Second-order perturbation theory made rigorous: a lower bound on the ¹D energy of K¹⁵⁺

In K¹⁵⁺, N = 4 electrons move around a fixed nucleus of charge Z = 19. In atomic units their nonrelativistic Hamiltonian is H = Σ h_i + Σ 1/r_ij, with h = −½∇² − Z/r and the second sum over the 6 pairs. We bound E, the lowest energy with total spin S = 0, orbital angular momentum L = 2 and even parity, in the continuum and not just in a basis set. H conserves those and the z components of S and L, so we fix them all. States and levels of H always mean those of this sector. Working is shown rounded, but the final bounds have been verified in interval arithmetic from the exact integrals. Bounds on E are rounded outwards, and the windows between them come from the printed numbers. Some other working uses unrounded values, so its last digits may not match, and a number printed as zero may only be small.

Shells and pairs
The levels of h are −Z²/2n², which is −180.5 for the K shell (1s) and −45.125 for the L shell (2s and 2p). Call everything orthogonal to them external, or X. There h ≥ −Z²/18 = −20.06. The lowest occupation of the shells is K²L², with a one-electron energy of −(5/4)Z² = −451.25. Its only ¹D term comes from the configuration 1s² 2p². Call it Φ. Here are the hydrogenic pair states ψ, with the mean number of pairs that Φ has in each. The last column is the squared norm of the part of ψ/r₁₂ in which both electrons are external.
pair | number | ⟨r₁₂⟩ | ⟨1/r₁₂⟩ | both external
1s² ¹S | 1 | 0.1151 | 11.88 | 69.2
1s2s ¹S | 0 | 0.3248 | 4.405 | –
1s2s ³S | 0 | 0.3296 | 3.571 | –
1s2p ¹P° | 1 | 0.2689 | 4.938 | 6.82
1s2p ³P° | 3 | 0.2832 | 4.289 | 1.58
2p² ¹D | 1 | 0.3718 | 3.518 | 4.64

The upper bound
Summed over the pairs, the repulsion is 11.88 + 4.938 + 3·4.289 + 3.518 = 33.20, so the hydrogenic state has the energy −418.05. With Z − q in place of Z in its orbitals, it has −(5/4)(Z² − q²) + 1.747(Z − q). That is least at q = 0.699, and gives E ≤ −418.66. Hydrogenic orbitals with the separate charges 18.6 for 1s and 17 for 2p give E ≤ −419.20.

Floors under the other states
Bazley's inequality says that 1/r₁₂ ≥ Π(Π r₁₂ Π)⁻¹Π for any projector Π on pair states. For each pair we may choose Π according to where the other electrons are, since that commutes with everything that acts on the pair. Take Π to project on the KK, KL or LL pair states, whichever makes the number of K electrons 2. The resulting Hamiltonian conserves the occupation of the shells. With two K electrons, each pair within the K and L shells keeps a repulsion of 1/⟨r₁₂⟩. All other pairs keep nothing.

In K²LX, the K and L electrons must have spin 1/2. Of such terms, 1s² 2s ²S keeps the least repulsion, 8.686 + (1/2)·3.079 + (3/2)·3.034 = 14.78. In the same way, each other occupation that occurs in the sector has a floor under its energy.
occupation | one-electron energy ≥ | lowest term | repulsion kept | floor
K²LX | −426.18 | 1s² 2s ²S | 14.78 | −411.40
K²X² | −401.11 | 1s² ¹S | 8.69 | −392.43
KL³ | −315.88 | – | 0 | −315.88
KL²X | −290.81 | – | 0 | −290.81
KLX² | −265.74 | – | 0 | −265.74
L⁴ | −180.50 | – | 0 | −180.50
L³X | −155.43 | – | 0 | −155.43
L²X² | −130.36 | – | 0 | −130.36
Of the remaining occupations that symmetry doesn't rule out, KX³ has the lowest floor, −240.67.
Φ itself keeps a repulsion of 25.69, for an energy of −425.56. So far, then, E ≥ −425.57.

Treating Φ exactly
We needn't give up any repulsion in Φ. Let μ = ⟨Φ|H|Φ⟩ = −418.05, and let R = (H − μ)Φ be the residual. Divide the states orthogonal to Φ into parts, such that H is at least the operator that equals μ + g_c on part c, and let w_c be the squared norm of R in that part. For a state aΦ + Σ χ_c, completing the square in each χ_c gives
⟨H − μ + x⟩ ≥ x|a|² + Σ [2 Re(a⟨χ_c|R⟩) + (x + g_c)|χ_c|²] ≥ [x − Σ w_c/(x + g_c)]|a|².
So E ≥ μ − x whenever every x + g_c is positive and x ≥ Σ w_c/(x + g_c). This is the Feshbach–Schur, or Löwdin, bound. Each gap g_c is a floor less μ.

Since Φ is an eigenstate of Σ h_i, R is just the part of (Σ 1/r_ij)Φ that is orthogonal to Φ. Its weight in KLX² is 6.82 + 3·1.58 = 11.6. Its weight in K²LX can be estimated from the spherical mean Y(r) of the potential that an outer electron feels from the others. The external part of Y times its orbital has a squared norm of ⟨Y²⟩ less the part within K and L, which is 187.5 − 160.7 = 26.7 for 2p. That adds up to 53.5 over the outer electrons, and with exchange and the other moves it is 44.1. Its whole squared norm is the variance σ² = 171, and the lowest gap is g = 6.65. Temple's inequality would give x = σ²/g = 25.7. Our inequality with a single part needs x(x + 6.65) = 171, or x = 10.2. But not all of R lies at the lowest floor. With one part for each occupation, x = 4.67:
part | weight w | gap g | w/(x + g)
K²LX | 44.1 | 6.65 | 3.89
K²X² | 4.64 | 25.63 | 0.15
KL³ | 10.3 | 102.2 | 0.10
KL²X | 27.2 | 127.2 | 0.21
KLX² | 11.6 | 152.3 | 0.07
L⁴ | 0.279 | 237.6 | 0.00
L³X | 3.59 | 262.6 | 0.01
L²X² | 69.2 | 287.7 | 0.24

Step 1
We can divide a part further by the hydrogenic shell n of its external electrons, counting the continuum as n = ∞. Beyond shell n, each has h ≥ −Z²/2(n + 1)². At each step we try separating the next shell wherever we can, as far as n = 4 for one external electron and n = 3 for two.

Fixing the angular momentum l of a lone external electron fixes the parity of the others and limits their L, which can rule out their lowest term. In each part of K²LX that isn't yet divided by l, we try separating the l with the most weight among those that would raise the floor.

The Hamiltonian H′ behind the floors discards D = H − H′ ≥ 0, whose mean in Φ is Δ = 33.20 − 25.69 = 7.51. With P = |Φ⟩⟨Φ|, our bound amounts to dropping (1 − P)D(1 − P). If we drop (1 − τP)D(1 − τP) instead, R is multiplied by τ, and Φ loses (1 − τ)²Δ. Writing s = Σ w_c/(x + g_c), the condition becomes x ≥ (1 − τ)²Δ + τ²s, which at the best τ is x ≥ sΔ/(s + Δ).

Of the seven divisions that we try, we list the best two.
try | x falls by
separate n = 3 in K²LX | 0.98
separate l = 1 in K²LX | 0.25
use the discarded repulsion | 1.56
So we use the discarded repulsion. Then x = 3.11, with s = 5.31.

Step 2
Of the seven divisions that we try, we list the best three.
try | x falls by
separate n = 3 in K²LX | 0.52
separate l = 1 in K²LX | 0.13
separate n = 3 in K²X² | 0.02
So we separate n = 3 in K²LX. Then x = 2.59, with:
part | weight w | gap g | w/(x + g)
K²LX with n = 3 for X | 13.5 | 6.65 | 1.46
K²LX with n ≥ 4 for X | 30.5 | 15.42 | 1.70

Step 3
The floors don't need any repulsion in Φ. So where Π would put a pair's electron back in the L shell to make K²L², we can instead project on pairs with that electron in shell n = 3. The largest eigenvalue of r₁₂ is under 13.62/Z with a K partner and 16.81/Z with an L partner, so that shell's floor in K²LX rises by 19(2/13.62 + 1/16.81) = 3.92. But Φ then keeps only its KK repulsion, so Δ grows to 24.51.

Of the eight divisions that we try, we list the best three.
try | x falls by
separate l = 1 in K²LX with n = 3 for X | 0.06
separate n = 4 in K²LX | 0.11
separate l = 1 in K²LX with n ≥ 4 for X | 0.04
let the n = 3 electron of K²LX feel the repulsion | −0.43
So we separate n = 4 in K²LX. Then x = 2.48, with:
part | weight w | gap g | w/(x + g)
K²LX with n = 4 for X | 3.97 | 15.42 | 0.22
K²LX with n ≥ 5 for X | 26.6 | 19.48 | 1.21

Step 4
Of the eight divisions that we try, we list the best three.
try | x falls by
separate l = 1 in K²LX with n = 3 for X | 0.06
separate l = 1 in K²LX with n ≥ 5 for X | 0.02
separate n = 3 in K²X² | 0.02
let the n = 3 electron of K²LX feel the repulsion | −0.36
So we separate l = 1 in K²LX with n = 3 for X, for which the lowest term is 1s² 2p ²P°. Then x = 2.42, with:
part | weight w | gap g | w/(x + g)
K²LX with l = 1 and n = 3 for X | 13.2 | 7.71 | 1.31
K²LX with l ≠ 1 and n = 3 for X | 0.296 | 6.65 | 0.03

Step 5
Of the seven divisions that we try, we list the best three.
try | x falls by
separate l = 1 in K²LX with n ≥ 5 for X | 0.02
separate n = 3 in K²X² | 0.02
separate n = 3 in L²X² | 0.01
let the n = 3 electron of K²LX feel the repulsion | −0.37
We keep a try only if it lowers x by at least 1.2%, before rounding. Here none does, so we stop.

The proof
Take x = 2.43. The lowest gap of any state is 6.65, so every x + g_c is positive, and Σ w_c/(x + g_c) = 13.237/10.144 + 0.29638/9.0793 + 3.9729/17.854 + 26.575/21.915 + 4.6354/28.058 + 10.292/104.61 + 27.209/129.68 + 11.563/154.75 + 0.27909/239.98 + 3.5942/265.05 + 69.162/290.12 = 3.574. With Δ = 7.510, that makes sΔ/(s + Δ) = 2.422 ≤ x. So E ≥ μ − 2.43, with μ ≥ −418.06.

Result
−420.49 ≤ E ≤ −419.20. The window of 1.29 is 3.9% of the hydrogenic state's repulsion, where Bazley's inequality alone left 6.37. For comparison, we try the hydrogenic states of four other terms, each at its best q. Two come out below our window, and the higher of those is 1s² 2s 2p ³P°. It has a repulsion of 1.624Z, so with q = 0.650 its energy is at most −420.91. That proves that the lowest ¹D state lies at least 0.42 above the lowest ³P° state.